Band bottom of a base-centred orthorhombic array of quantum dots with space group Cmcm

A particle in the infinite continuum has H = −∇²/(4π²) + V. The cell is spanned by perpendicular vectors of lengths 1, 1.25 and 1.5, with the extra translation (1/2, 1/2, 0). With centres in fractional coordinates, V = −2 in balls of radius 0.22 centred at (0, 0.1, 1/4) and (0, 0.9, 3/4); and V = 0 elsewhere. Bound its least energy E₀.

Bounds are rounded outwards (lower ones down, upper ones up), and each term in a sum's upper bound is rounded up. Percentage widths come from the printed numbers.

The balls fill f = 4×(4π/3)×0.22³/1.875 ≈ 0.0951514 of the cell. So ⟨V⟩ ≈ −0.190303, its variance is σ² ≈ 0.3444, and −2 ≤ E₀ ≤ −0.190. Wave vectors are listed in the reciprocal basis, so exp(2πi G·r) is periodic for integers G = (h, j, l) with h + j even, and |G|² = h² + 0.64j² + (4/9)l². The ground state is periodic, and every wave but the constant has kinetic energy t = |G|² ≥ 4/9. Temple's bound fails, since 4/9 − 2 doesn't exceed ⟨V⟩. Capping all those t at 4/9 lowers H to 4/9 + V minus 4/9 times the projector on the constant. So E is a lower bound if 4/9 + V − E is positive, with harmonic mean at least 4/9. At E = −1.609 that mean is 1/(0.0951514/(4/9 − 0.391) + 0.9048486/(4/9 + 1.609)) ≈ 0.4502.

The Fourier coefficients are V(G) = V f F S, where F = 3(sin x − x cos x)/x³ at x = 2π|G| × radius, and S is the mean of exp(−2πi G·r) over the centres. Let w sum |V(G)|² over a set of equivalent G, so that by Parseval the w total σ². Among the first shells, it vanishes for (0, 0, 1) and (0, 0, 3). Off the constant, H ≥ t − 2, so by the Schur complement any E below −14/9 with Σ w/(t − 2 − E) ≤ ⟨V⟩ − E is a lower bound. Try E = −1.556, with F and w calculated from unrounded values:

G | count | t | x | F | S | w | w/(t − 0.444) ≤
(1, 1, 0) | 4 | 1.64 | 1.77 | 0.720 | 0.809 | 0.04912 | 0.0411
(0, 0, 2) | 2 | 16/9 | 1.84 | 0.699 | −1 | 0.03539 | 0.0266
(1, 1, 1) | 8 | 469/225 | 2.00 | 0.654 | −0.588 | 0.04286 | 0.0262
(0, 2, 0) | 2 | 2.56 | 2.21 | 0.589 | 0.309 | 0.00240 | 0.0012
(0, 2, 1) | 4 | 676/225 | 2.40 | 0.532 | −0.951 | 0.03707 | 0.0145
(1, 1, 2) | 8 | 769/225 | 2.56 | 0.482 | −0.809 | 0.04408 | 0.0149
(2, 0, 0) | 2 | 4 | 2.76 | 0.417 | 1 | 0.0126 | 0.0036

The remaining 0.121, or 35% of σ², has t ≥ 976/225 and adds at most 0.0311. The total, 0.1592, is under ⟨V⟩ − E ≥ 1.3656, so E₀ ≥ −1.556, which beats −1.609.

In real space, cut out a ball of radius 0.395 around each dot, with a free (Neumann) wall, which can only lower the energy. These don't overlap, and H ≥ 0 between them. At E = −0.531 the radial solution sin(qr)/r has q ≈ 7.615, no node, and u′/u ≈ −5.34 at r = 0.22. The outer solution, with decay rate 4.5785 and no slope at the wall, has the lower value −5.35 there. Joined, they make a positive u with Hu ≥ Eu, so E₀ ≥ −0.531, which is better than −1.556.

Now keep all waves below t = Λ, and write [g] for a function's matrix in them. Schur's bound subtracts ([V²] − [V]²)/(Λ − 2 − E) from [V]. Capping the kinetic energy at Λ replaces [V] by [1/(Λ + V − E)]⁻¹ − Λ + E, since a positive g is at least [1/g]⁻¹. Either way, E is a lower bound if t plus that matrix has no eigenvalue below E.

waves | Λ | Ritz (upper) | Schur | capped | width/(⟨V⟩ − E₀) | time
1 | 4/9 | −0.19 | −1.78 | −1.61 | 730% | 4 ms
17 | 2.56 | −0.28 | −0.73 | −0.55 | 139% | 5 ms
43 | 5.64 | −0.354 | −0.443 | −0.420 | 34% | 8 ms
157 | 11.4 | −0.381 | −0.398 | −0.397 | 8.2% | 35 ms
399 | 21.9 | −0.3838 | −0.3899 | −0.3896 | 3.0% | 0.2 s
983 | 40.3 | −0.3848 | −0.3873 | −0.3873 | 1.3% | 2.1 s

So −0.3873 ≤ E₀ ≤ −0.3848. The table's percentages take ⟨V⟩ − E₀ as 0.194497. From 157 waves on, the width falls about as Λ^−1.5. The Ritz state has kinetic energy 0.31, and 35% of its weight in the balls, which fill 9.5%.

Second-order perturbation theory has Σw/t ≈ 0.0300 + 0.0199 + 0.0206 + 0.0009 + 0.0123 + 0.0129 + 0.0032, plus at most 0.0279. Its energy, in [−0.319, −0.290], is provably too high.

At other strengths:

V scaled by | ⟨V⟩ | capped, one wave | E₀ from 399 waves
−1 | 0.190 | 0.035 | [0.1193, 0.1207]
0.25 | −0.048 | −0.176 | [−0.0555, −0.0552]
1 | −0.190 | −1.609 | [−0.3896, −0.3838]
4 | −0.761 | −7.601 | [−4.891, −4.797]